Building a superpotential for a Coulomb, logarithmic and linear potential for strangeonium, one function at a time

In the continuum in three dimensions, H = −2∇² + V(r), in GeV and GeV⁻¹, for two quarks of mass 0.5, with V(r) = −0.25/r + 0.2 ln r + 0.1r. Bound the lowest level E with ℓ = 2 and with ℓ = 4 by factorizing H. Errors are relative to the kinetic energy.

Bounds are rounded outwards (lower ones down, upper ones up). Errors come from the printed numbers, unless stated otherwise; those marked "under" are worst cases, rounded up.

For ℓ = 2 and any φ(r), let A = d/dr − 3/r + φ. On reduced radial functions H = 2A†A + L, where L = V + 2(φ′ + 6φ/r − φ²), so E ≥ inf L (Barta), as A†A ≥ 0. If the solution of Au = 0 has a finite norm and energy, it gives the upper bound ⟨L⟩. Maximizing inf L is a convex problem. Of 32 candidate terms, each step adds the one that does best and can be rounded and proved in interval arithmetic, with near ties going to the shorter formula. A few of the others, picked by rank, are compared with it, using unrounded and uncertified optima. The tables give each step's bounds, L at a few radii, and the time to round and prove the lower bound. Errors are measured from the middle of the node count's interval.

1. Alone, √(2 + r) leaves an error of 8.2%. Using a constant instead would make it 2.5 times as large, and using 1/(20 + r) instead would make it 3.4 times as large. With φ = 0.16√(2 + r), L = −0.25/r − 0.1024 + 0.0488r + 1.92√(2 + r)/r + 0.2 ln r + 0.16/√(2 + r) ≥ 1.466, tightest at r ≈ 6.5. Here u = r³ exp(−8(2 + r)^(3/2)/75).
2. Adding e^(−0.1r) removes 99% of the error. That gain would be 99.9% as large with 1/(10 + r), 82% with r e^(−0.05r) and under 1% with 1/r. With φ = 0.199√(2 + r) − 0.2304e^(−0.1r), L = −0.25/r − 0.158404 + 0.020798r + 2.388√(2 + r)/r + 0.2 ln r + 0.1833984√(2 + r)e^(−0.1r) − 2.7648e^(−0.1r)/r + 0.04608e^(−0.1r) + 0.199/√(2 + r) − 0.10616832e^(−0.2r) ≥ 1.50402, tightest at r ≈ 4.4 and 8.6. Here u = r³ exp(−199(2 + r)^(3/2)/1500 − 2.304e^(−0.1r)).
3. Adding r e^(−0.04r²) removes 67% of the error. That gain would be 69% as large with r/(400 + r²), 14% with r/√(100 + r²) and under 1% with 1/r. With φ = 0.2√(2 + r) − 0.2393e^(−0.1r) + 0.001393r e^(−0.04r²), φ′ = 0.1/√(2 + r) + 0.02393e^(−0.1r) + 0.00005572(25 − 2r²)e^(−0.04r²) and L ≥ 1.50427, tightest at r ≈ 3.3 and 7.6.
4. Adding √(20 + r) removes 54% of the error. That gain would be about as large with r/(400 + r²). With φ = 0.23√(2 + r) − 0.182e^(−0.1r) + 0.001205r e^(−0.04r²) − 0.022756√(20 + r), φ′ = 0.115/√(2 + r) + 0.0182e^(−0.1r) + 0.0000482(25 − 2r²)e^(−0.04r²) − 0.011378/√(20 + r) and L ≥ 1.504336, tightest at r ≈ 3.6, 6.0 and 10.
5. Adding 1/(2 + r) removes 91% of the error. That gain would be about as large with e^(−0.5r). With φ = 0.3002√(2 + r) − 0.03e^(−0.1r) + 0.000044r e^(−0.04r²) − 0.0766007√(20 + r) − 0.04623/(2 + r), φ′ = 0.1501/√(2 + r) + 0.003e^(−0.1r) + 0.00000176(25 − 2r²)e^(−0.04r²) − 0.03830035/√(20 + r) + 0.04623/(2 + r)² and L ≥ 1.5043879, tightest at r ≈ 5.5 and 9.3.

A validated node count gives 1.504393256 < E < 1.504393257, with a kinetic energy near 0.468.
step | lower | error | upper | error | L(3) | L(4.8) | L(6.8) | L(9.1) | L(10) | time
1 | 1.466 | 8.2% | 1.5078 | 0.73% | 1.683 | 1.498 | 1.468 | 1.507 | 1.532 | 10 ms
2 | 1.50402 | 0.080% | 1.5043945 | 0.00027% | 1.50622 | 1.50407 | 1.50422 | 1.50406 | 1.50436 | 0.2 s
3 | 1.50427 | 0.026% | 1.50439356 | 0.000065% | 1.50434 | 1.50439 | 1.50428 | 1.50430 | 1.50440 | 80 ms
4 | 1.504336 | 0.012% | 1.504393336 | 0.000017% | 1.504460 | 1.504359 | 1.504349 | 1.504362 | 1.504337 | 0.2 s
5 | 1.5043879 | 0.0011% | 1.5043932572 | under 3×10⁻⁷% | 1.5043913 | 1.5043893 | 1.5043901 | 1.5043881 | 1.5043901 | 0.2 s

Refitting without one term multiplies the final unrounded error by 43 (√(2 + r)), 50 (e^(−0.1r)), 2.1 (r e^(−0.04r²)), 15 (√(20 + r)) and 11 (1/(2 + r)). At step 5 the dual optimum (uncertified), the lowest-energy distribution that these terms can't rule out, puts probabilities 0.032, 0.583 and 0.385 at r ≈ 2.55, 5.55 and 9.48. Its ⟨r⟩ ≈ 6.97 and ⟨V⟩ ≈ 1.04 compare with the true 6.97 and 1.04.

For ℓ = 4, L = V + 2(φ′ + 10φ/r − φ²).

1. Alone, √(2 + r) leaves an error of 5.0%. Using a constant instead would make it 2.6 times as large, and using 1/(20 + r) instead would make it 3.9 times as large. With φ = 0.16√(2 + r), L = −0.25/r − 0.1024 + 0.0488r + 3.2√(2 + r)/r + 0.2 ln r + 0.16/√(2 + r) ≥ 1.974, tightest at r ≈ 9.5. Here u = r⁵ exp(−8(2 + r)^(3/2)/75).
2. Adding 1/(20 + r) removes 99.7% of the error. That gain would be 99% as large with e^(−0.05r). With φ = 0.21447√(2 + r) − 5.646/(20 + r), L = −0.25/r − 0.1839895236 + 0.0080052382r + 4.2894√(2 + r)/r + 0.2 ln r + 0.21447/√(2 + r) + 4.84359048√(2 + r)/(20 + r) − 112.92/(r(20 + r)) − 52.462632/(20 + r)² ≥ 2.003977, tightest at r ≈ 10. Here u = r⁵ (20 + r)^(5.646) exp(−0.14298(2 + r)^(3/2)).
3. Adding r e^(−0.0025r²) removes 92% of the error. That gain would be 96% as large with r/(400 + r²). With φ = 0.2156√(2 + r) − 5.675/(20 + r) − 0.000369r e^(−0.0025r²), φ′ = 0.1078/√(2 + r) + 5.675/(20 + r)² + 0.000001845(r² − 200)e^(−0.0025r²) and L ≥ 2.0040658, tightest at r ≈ 7.5 and 12.

A validated node count gives 2.004073848 < E < 2.004073849, with a kinetic energy near 0.603.
step | lower | error | upper | error | L(5) | L(7.4) | L(9.6) | L(12) | L(20) | time
1 | 1.974 | 5.0% | 2.0067 | 0.44% | 2.167 | 2.003 | 1.975 | 2.000 | 2.245 | 8 ms
2 | 2.003977 | 0.016% | 2.004073943 | 0.000016% | 2.004021 | 2.004066 | 2.003991 | 2.004046 | 2.00846 | 30 ms
3 | 2.0040658 | 0.0013% | 2.0040738497 | under 3×10⁻⁷% | 2.004188 | 2.0040667 | 2.0040690 | 2.0040659 | 2.004430 | 60 ms

At step 3 the dual optimum (uncertified), the lowest-energy distribution that these terms can't rule out, puts probabilities 0.52 and 0.48 at r ≈ 7.52 and 12.2. Its ⟨r⟩ ≈ 9.77 and ⟨V⟩ ≈ 1.40 compare with the true 9.78 and 1.40.

These factorizations alone put the excitation energy between 0.499672 and 0.499686.